Lower bounds from smaller clusters, for t t p̄ π⁻

Four point charges move in continuous three-dimensional space, with H = Σ pᵢ²/2mᵢ + Σᵢ<ⱼ qᵢqⱼ/rᵢⱼ and ħ = 1. Particles 1 to 4 are t, t, p̄, π⁻, with charges +1, +1, −1, −1 and masses 26.58, 26.58, 8.88, 1.321 in muon masses, so that energies are in muonic hartree. Only Coulomb forces act, and nothing decays. E is the bottom of the spectrum, at zero total momentum, with identical particles symmetric in space. Labels such as 13 name groups of particles. Bound E by splitting H.

Bounds are rounded outwards (lower ones down, upper ones up), with each ν in the sums over pairs rounded down. Gaps, and percentages of them, come from the printed numbers.

If H is split into pieces, E is at least the sum of their ground energies. An attraction −g/r with kinetic energy νk²/2, where the momentum k is conjugate to the separation, has the ground energy −g²/(2ν). An isolated pair has ν = 1/mᵢ + 1/mⱼ:
attracting pairs | g | ν | energy alone
13, 23 | 1 | 1/26.58 + 1/8.88 | −3.328
14, 24 | 1 | 1/26.58 + 1/1.321 | −0.6292

Drop the repulsions (12, 34) and divide each particle's kinetic energy equally among its attractions. Rounded down, the pairs get ν₁₃ = ν₂₃ = 0.07511; ν₁₄ = ν₂₄ = 0.3973, so E ≥ −½[2 × 1/0.07511 + 2 × 1/0.3973] ≥ −15.831. Better, particle 1 gives all to 13; 2 gives all to 23; 3 gives 0.5 to 13 and 0.5 to 23; 4 gives 0.5 to 14 and 0.5 to 24. Then ν₁₃ = ν₂₃ = 0.09392; ν₁₄ = ν₂₄ = 0.3785, and E ≥ −½[2 × 1/0.09392 + 2 × 1/0.3785] ≥ −13.290.

At zero total momentum p₁ can be eliminated, and any combination Σcₙpₙ with cⱼ − cᵢ = 1 (and c₁ = 0) is conjugate to the separation of i and j. A semidefinite program picks
k₁₃ = 0.544p₂ + p₃ + 0.346p₄, ν₁₃ = 0.1236
k₁₄ = 0.05p₂ + 0.032p₃ + p₄, ν₁₄ = 0.406
k₂₃ = −0.544p₂ + 0.456p₃ − 0.198p₄, ν₂₃ = 0.1236
k₂₄ = −0.05p₂ − 0.018p₃ + 0.95p₄, ν₂₄ = 0.406
To three decimals, Σνk² is 0.075p₂² + 0.15p₃² + 0.792p₄² + 0.075p₂·p₃ + 0.075p₂·p₄ + 0.075p₃·p₄, and twice the kinetic energy is 0.075p₂² + 0.15p₃² + 0.795p₄² + 0.075p₂·p₃ + 0.075p₂·p₄ + 0.075p₃·p₄. Unrounded, the latter minus the former is positive semidefinite. So E ≥ −½[2 × 1/0.1236 + 2 × 1/0.406] ≥ −10.554.

A triple can also keep part of a repulsion. Each takes a positive part of the kinetic form, which fixes its three ν (rounded here, with their shares of the isolated values; the rest of each is spent in triples that lack that pair). Its energy is at least inf (hφ)/φ for its Hamiltonian h and any φ > 0 (Barta). Here log φ is a polynomial of 255 terms in compactified distances, and Bernstein expansions verify the infimum. With optimized shares:
134 (and likewise 234): potential −0.22/r₁₃ − 0.71/r₁₄ + 0.5/r₃₄, with ν₁₃ = 0.03479 (23%), ν₁₄ = 0.31392 (40%), ν₃₄ = 0.21015 (24%). Its pair 14 alone would have −0.8029, and the triple is above −0.8129.
123: potential −0.78/r₁₃ − 0.78/r₂₃ + 0.9/r₁₂, with ν₁₃ = 0.1146 (76%), ν₂₃ = 0.1146 (76%), ν₁₂ = 0.0159 (21%). Its pair 13 alone would have −2.654, and the triple is above −2.6750.
124: potential −0.29/r₁₄ − 0.29/r₂₄ + 0.1/r₁₂, with ν₁₄ = 0.2726 (34%), ν₂₄ = 0.2726 (34%), ν₁₂ < 0.0001. Its pair 14 alone would have −0.1543, and the triple is above −0.3473.
So E ≥ −2 × 0.8129 − 2.6750 − 0.3473 ≥ −4.649.

Alternatively, keep all six forces. At each distance R of its nuclei, a hydrogen molecule's electrons lie above the clamped curve W(R), which includes 1/R and is bounded below separately. Let −ε(s) be the resulting lower bound on the nuclear motion sk²/2 + W, so that ε(0) = 1.1746. Let 3 and 4 play the molecule's electrons, with an inverse mass of at least a = 0.1126, and keep only the relative motion of 1 and 2, whose inverse masses, rounded down, add up to ν = 0.07524. Scaling gives s = ν/a ≥ 0.66, and E ≥ −ε/a = −1.0118/0.1126 ≥ −8.986. Better, give a share θ of the whole potential to this molecule, with a = 0.1126, and the rest to a second, of opposite charges, in which 1 and 2 play the electrons, with inverse mass b = 0.03536. What is left lets the nuclei vibrate with s = (0.07524 − 2b)/a ≥ 0.04 and (0.8696 − 2a)/b ≥ 18. So E ≥ −1.1181θ²/a − 1.0118(1 − θ)²/b, whose maximum, near θ = 0.742, is at least −7.372. The value ε = 1.0118 isn't set by the well, but is all that is proved about W beyond R = 170.

From above, 200 correlated Gaussians give E ≤ −4.190, in ball arithmetic. Relative to that energy:
pieces | E ≥ | gap | seconds
pairs, equal shares | −15.831 | 278% | –
pairs, tuned shares | −13.290 | 217% | –
pairs, mixed momenta | −10.554 | 152% | 0.02
triples | −4.649 | 11% | 80
one hydrogen molecule | −8.986 | 114% | –
two hydrogen molecules | −7.372 | 76% | –
Thus −4.649 ≤ E ≤ −4.190, from the row for triples. Triples close 93% of the gap that pairs leave.

The rest is uncertified. The triples' own trial energies add up to −4.598, so up to about 11% of their gap comes from bounding them, and the rest from the splitting. With the repulsions dropped, the best triples would give about −10.2. In the Gaussian state the repulsion is 2.35 (12) and 1.11 (34), or 54% of the pairs' gap of 6.364. Each triple's mean in that state exceeds its bound. The last column is the loss, relative to |E|, of the best splitting without that triple and its copies.
triple | mean | excess, over all copies | loss without it
134 (×2) | −0.6707 | 0.2844 | 26%
123 | −2.6119 | 0.0631 | 86%
124 | −0.2373 | 0.1100 | 3.3%

The relaxations' optimal ⟨1/r⟩, beside the Gaussian state's:
pairs | coupling | pairs' optimum | triples' optimum | Gaussians
12 | +1 | dropped | 1.3 | 2.35
13, 23 | −1 | 8.09 | 4.2 | 4.72
14, 24 | −1 | 2.46 | 1.4 | 1.20
34 | +1 | dropped | 0.62 | 1.11